Cutting a C₂₀H₁₂ dication with one pentagon and four hexagons into fragments: lower bounds in the extended Hubbard model

The neutral parent is C₂₀H₁₂, with the SMILES C1=C2C(=CC3=CC=CC4=C3C2=CC=C4)C2=CC=CC=C12. Its 20 carbons, numbered in that order, have one π orbital each, and the 24 bonds are 1–2–…–14, 15–16–17–18–19–20, 1–20, 2–11, 3–15, 5–10, 9–14 and 15–20. The Hamiltonian is H = −Σ tᵢⱼhᵢⱼ + U Σ nᵢ↑nᵢ↓ + V Σ (nᵢ − 1)(nⱼ − 1), where hᵢⱼ = Σσ (c†ᵢσ cⱼσ + h.c.) hops along a bond. The hopping tᵢⱼ is 1.1 on 1–2 and 3–4, 0.9 on 1–20, 2–3, 2–11, 3–15 and 4–5, and 1 on the other bonds, with U = 4 and V = 1 on the bonds.

We bound E₀, the lowest energy of this finite lattice model with 18 π electrons, using interacting pieces of at most six atoms.

Bounds are rounded outwards (lower ones down, upper ones up). Gaps and percentages come from the printed numbers.

From above, the best determinant found, which breaks spin symmetry with |n↑ − n↓| up to 0.61, gives −15.030 and a matrix-product state of bond dimension 300 gives E₀ ≤ −17.543, with a hopping energy of −24.3. For a lower bound, put xᵢ = nᵢ − 1 and qᵢ = xᵢ²/2. Since Σxᵢ = −2, the on-site terms equal 4Σqᵢ − 4, and any multiple μ(Σxᵢ + 2) can be subtracted. If H is cut into pieces, E₀ is at least the sum of their lowest eigenvalues, each taken over all electron numbers N and spins S (Anderson's bound).

Start with the bonds. Each term is shared equally among those of the 24 pieces that contain it. Here μ = −3, which leaves a constant of 2. Like pieces share a row.

piece | how many | N, S | energy ≥
−1.1h₁₂ + 2q₁ + (4/3)q₂ + 1.5x₁ + x₂ + x₁x₂ | 2 | 2, 0 | −1.934
−0.9h₁,₂₀ + 2q₁ + (4/3)q₂₀ + 1.5x₁ + x₂₀ + x₁x₂₀ | 2 | 2, 0 | −1.545
−0.9h₂₃ + (4/3)(q₂ + q₃) + x₂ + x₃ + x₂x₃ | 3 | 2, 0 | −1.642
−h₅₆ + (4/3)q₅ + 2q₆ + x₅ + (3/2)x₆ + x₅x₆ | 6 | 2, 0 | −1.739
−h₅,₁₀ + (4/3)(q₅ + q₁₀) + x₅ + x₁₀ + x₅x₁₀ | 4 | 2, 0 | −1.841
−h₆₇ + 2(q₆ + q₇) + (3/2)(x₆ + x₇) + x₆x₇ | 7 | 2, 0 | −1.562

So E₀ ≥ 2 − 2×1.934 − 2×1.545 − 3×1.642 − 6×1.739 − 4×1.841 − 7×1.562 = −38.616. The pieces' ground states disagree: ⟨q₆⟩ is 0.189 in {6, 7} but 0.220 in {5, 6} (the trial state has 0.161). Moving a little of a term to the piece where it contributes the higher energy raises the sum.

The next table tunes the shares, then adds a free-electron piece that spans the whole graph (its minimum is −Σ|one-electron levels|), and then lets overlapping pieces trade terms Sᵢ·Sⱼ, xᵢxⱼ and longer hops that cancel in the sum. Each entry has its own tuned μ.

pieces | how many | atoms in each | equal | tuned | free piece | trades | gap/hopping energy | seconds
bonds | 24 | 2 | −38.40 | −37.95 | −25.52 | −25.52 | 33% | 6.1
stars (an atom and its neighbours) | 20 | 3–4 | −23.98 | −21.83 | −21.69 | −20.99 | 14% | 11
connected triples | 36 | 3 | −27.20 | −25.48 | −23.16 | −22.27 | 19% | 16
pentagons and hexagons | 5 | 5–6 | −21.53 | −21.32 | −20.55 | −20.24 | 11% | 18
connected sets of four | 63 | 4 | −26.76 | −21.27 | −21.17 | −20.49 | 12% | 190
bonds with all their neighbours | 24 | 4–6 | −23.82 | −20.70 | −20.66 | −19.68 | 8.8% | 130

For the bonds with all their neighbours, the three steps remove 50%, 1% and 16% of the equal shares' gap.

Here is a whole certificate on the pentagons and hexagons, with the shares from the column “free piece” rounded. Here μ = −1.5, which leaves a constant of −1. A piece's slack is its mean in the trial state less its bound.

piece | copies | N, S | energy ≥ | slack
−0.7h₁₂ − 0.6h₁,₂₀ − 0.4h₂₃ − 0.3(h₃,₁₅ + h₁₅,₂₀) + 4q₁ + 2.4q₂ + 1.9q₃ + 1.6q₁₅ + 1.4q₂₀ + 1.3x₁ + 0.8x₂ + 0.5(x₃ + x₁₅) + 0.6x₂₀ + x₁x₂ + x₁x₂₀ + x₃x₁₅ + 0.6x₂x₃ + 0.4x₁₅x₂₀ | 1 | 4, 0 | −1.512 | 0.593
−0.2(h₂₃ + h₁₀,₁₁) − 0.1h₂,₁₁ − 0.6h₃₄ − 0.5h₄₅ − 0.3h₅,₁₀ + 1.6q₂ + 2.1q₃ + 4q₄ + 1.5q₅ + q₁₀ + 1.4q₁₁ + 0.5(x₂ + x₅ + x₁₁) + 0.8x₃ + 1.3x₄ + 0.4x₁₀ + 0.4(x₂x₃ + x₅x₁₀) + x₂x₁₁ + x₃x₄ + x₄x₅ + 0.3x₁₀x₁₁ | 1 | 5, 1/2 | −1.301 | 0.495
−0.7h₅₆ − 0.4(h₅,₁₀ + h₉,₁₀) − 0.9(h₆₇ + h₇₈) − 0.6h₈₉ + 2.5q₅ + 4(q₆ + q₇ + q₈) + 2q₉ + 1.6q₁₀ + 0.9x₅ + 1.4(x₆ + x₇ + x₈) + 0.7x₉ + 0.5x₁₀ + x₅x₆ + x₆x₇ + x₇x₈ + x₈x₉ + 0.6x₅x₁₀ + 0.5x₉x₁₀ | 1 | 6, 0 | −2.712 | 0.360
−0.3(h₉,₁₀ + h₁₀,₁₁) − 0.6(h₉,₁₄ + h₁₁,₁₂) − 0.9(h₁₂,₁₃ + h₁₃,₁₄) + 2q₉ + 1.4q₁₀ + 2.6q₁₁ + 4(q₁₂ + q₁₃ + q₁₄) + 0.7x₉ + 0.5x₁₀ + 0.8x₁₁ + 1.4(x₁₂ + x₁₃ + x₁₄) + 0.5x₉x₁₀ + x₉x₁₄ + x₁₁x₁₂ + x₁₂x₁₃ + x₁₃x₁₄ + 0.7x₁₀x₁₁ | 1 | 5, 1/2 | −2.457 | 0.389
−0.7h₁₅,₁₆ − 0.4h₁₅,₂₀ − 0.9(h₁₆,₁₇ + h₁₇,₁₈ + h₁₈,₁₉) − 0.8h₁₉,₂₀ + 2.4q₁₅ + 4(q₁₆ + q₁₇ + q₁₈ + q₁₉) + 2.6q₂₀ + 0.8(x₁₅ + x₂₀) + 1.4(x₁₆ + x₁₈ + x₁₉) + 1.5x₁₇ + x₁₅x₁₆ + x₁₆x₁₇ + x₁₇x₁₈ + x₁₈x₁₉ + x₁₉x₂₀ + 0.6x₁₅x₂₀ | 1 | 5, 1/2 | −3.251 | 0.280
−0.4(h₁₂ + h₄₅ + h₈₉ + h₉,₁₄ + h₁₁,₁₂) − 0.3(h₁,₂₀ + h₂₃ + h₅₆ + h₅,₁₀ + h₉,₁₀ + h₁₅,₁₆ + h₁₅,₂₀) − 0.8h₂,₁₁ − 0.5(h₃₄ + h₁₀,₁₁) − 0.6h₃,₁₅ − 0.1(h₆₇ + h₇₈ + h₁₂,₁₃ + h₁₃,₁₄ + h₁₆,₁₇ + h₁₇,₁₈ + h₁₈,₁₉) − 0.2h₁₉,₂₀ + 0.2(x₁ + x₂ + x₃ + x₄ + x₁₁ + x₁₅) + 0.1(x₅ + x₆ + x₇ + x₈ + x₉ + x₁₀ + x₁₂ + x₁₃ + x₁₄ + x₁₆ + x₁₈ + x₁₉ + x₂₀) | 1 | free | −8.526 | 1.097

So E₀ ≥ −1 − 1.512 − 1.301 − 2.712 − 2.457 − 3.251 − 8.526 = −20.759. The slacks add up to 3.214, which is this certificate's gap up to rounding, and 34% of that lies in the free piece. The best entry in the table of all the cuts gives −19.68 ≤ E₀ ≤ −17.543.